A rank-one comparison for the transverse-field Ising model on a tree of six sites

Each site has a spin ½ with Pauli matrices X, Y, Z, and a string is a product of these. Enclose the lowest eigenvalue E₀ of
  (a) H = Z₁Z₂ + Z₂Z₃ + 2Z₃Z₄ + 2Z₃Z₅ + 2Z₃Z₆ − 3X₁ − 3X₂ − 3X₃ − 3X₄ − 3X₅ − 3X₆
  (b) H = −2Z₁Z₂ − 2Z₂Z₃ − 2Z₃Z₄ − 2Z₃Z₅ − 2Z₃Z₆ − 4X₁ − 4X₂ − 3X₃ − 3X₄ − 3X₅ − 3X₆

Bounds, including intermediate ones, are rounded outwards (lower ones down, upper ones up). Percentages come from the rounded numbers as printed.

(a) Write H = T + V, with T the field. Flipping all spins changes neither. In the Z basis and in binary order from all up, with the first spin kept up, V = 8, 4, 4, 0, 4, 0, 0, −4, −6, −2, −2, 2, −2, 2, 2, 6, 4, 0, 0, −4, 0, −4, −4, −8, −6, −2, −2, 2, −2, 2, 2, 6. Adding the two minima gives E₀ ≥ −18 − 8 = −26.

By Perron–Frobenius the ground state is even under that flip, and an even excitation of T's ground state φ reverses at least two X's. In the even sector, T's lowest level is −18 and its next is Δ = 2(3 + 3) = 12 higher, so there T ≥ −6 − 12|φ⟩⟨φ|. With D = V + 13.23, this gives H + 19.23 ≥ D − Δ|φ⟩⟨φ|. As D is positive, the right side is nonnegative just when ⟨φ|D⁻¹|φ⟩ ≤ 1/Δ, and φ weights all configurations equally. Counting equal values of V together, 32⟨φ|D⁻¹|φ⟩ is
  1/5.23 + 2/7.23 + 4/9.23 + 6/11.23 + 6/13.23 + 6/15.23 + 4/17.23 + 2/19.23 + 1/21.23 ≤ 2.6663 ≤ 32/12,
which proves E₀ ≥ −19.23.

For an upper bound, start from the state with X₁ = X₂ = X₃ = X₄ = X₅ = X₆ = 1. With c = cos θ and s = sin θ, U = exp(iθG/2) has U†PU = cP + i·sPG if P anticommutes with G. Apply U in turn for
  G = Y₃Z₅, c₁ = 24/25, s₁ = −7/25
  G = Z₃Y₆, c₂ = 24/25, s₂ = −7/25
  G = Z₃Y₄, c₃ = 24/25, s₃ = −7/25
Only products of the fixed strings have nonzero means in the starting state, so ⟨Z₁Z₂⟩ = ⟨Z₂Z₃⟩ = 0, ⟨Z₃Z₄⟩ = s₃ = −7/25, ⟨Z₃Z₅⟩ = s₁ = −7/25, ⟨Z₃Z₆⟩ = s₂ = −7/25, ⟨X₁⟩ = ⟨X₂⟩ = 1, ⟨X₃⟩ = c₁c₂c₃ = 13824/15625, ⟨X₄⟩ = c₃ = 24/25, ⟨X₅⟩ = c₁ = 24/25, ⟨X₆⟩ = c₂ = 24/25. This gives ⟨H⟩ = 2·(−7/25) + 2·(−7/25) + 2·(−7/25) − 3 − 3 − 3·(13824/15625) − 3·(24/25) − 3·(24/25) − 3·(24/25) ≤ −18.9742.

Hence −19.23 ≤ E₀ ≤ −18.9742, a gap of 26% of the trial energy's depth below the lowest level of the field alone (at −18). Numerically (uncertified) E₀ ≈ −19.2022, so the upper bound has 89% of the slack.

(b) Now V = −10, −6, −6, −2, −6, −2, −2, 2, 6, 2, 2, −2, 2, −2, −2, −6, −2, 2, 2, 6, 2, 6, 6, 10, 6, 2, 2, −2, 2, −2, −2, −6. Adding the two minima gives E₀ ≥ −20 − 10 = −30.

In the even sector, T's lowest level is −20 and its next is Δ = 2(3 + 3) = 12 higher, so there T ≥ −8 − 12|φ⟩⟨φ|. With D = V + 13.85, this gives H + 21.85 ≥ D − Δ|φ⟩⟨φ|. Then 32⟨φ|D⁻¹|φ⟩ is
  1/3.85 + 5/7.85 + 10/11.85 + 10/15.85 + 5/19.85 + 1/23.85 ≤ 2.6653 ≤ 32/12,
which proves E₀ ≥ −21.85.

For an upper bound, start from the state with X₁ = X₂ = X₃ = X₄ = X₅ = X₆ = 1. Apply U in turn for
  G = Y₃Z₅, c₁ = 24/25, s₁ = 7/25
  G = Z₃Y₆, c₂ = 24/25, s₂ = 7/25
  G = Z₃Y₄, c₃ = 24/25, s₃ = 7/25
  G = Y₂Z₃, c₄ = 24/25, s₄ = 7/25
Then ⟨Z₁Z₂⟩ = 0, ⟨Z₂Z₃⟩ = s₄ = 7/25, ⟨Z₃Z₄⟩ = s₃ = 7/25, ⟨Z₃Z₅⟩ = s₁ = 7/25, ⟨Z₃Z₆⟩ = s₂ = 7/25, ⟨X₁⟩ = 1, ⟨X₂⟩ = c₄ = 24/25, ⟨X₃⟩ = c₁c₂c₃c₄ = 331776/390625, ⟨X₄⟩ = c₃ = 24/25, ⟨X₅⟩ = c₁ = 24/25, ⟨X₆⟩ = c₂ = 24/25. This gives ⟨H⟩ = −2·(7/25) − 2·(7/25) − 2·(7/25) − 2·(7/25) − 4 − 4·(24/25) − 3·(331776/390625) − 3·(24/25) − 3·(24/25) − 3·(24/25) ≤ −21.2680.

Hence −21.85 ≤ E₀ ≤ −21.2680, a gap of 46% of the trial energy's depth below the lowest level of the field alone (at −20). Numerically E₀ ≈ −21.5964, so the upper bound has 56% of the slack.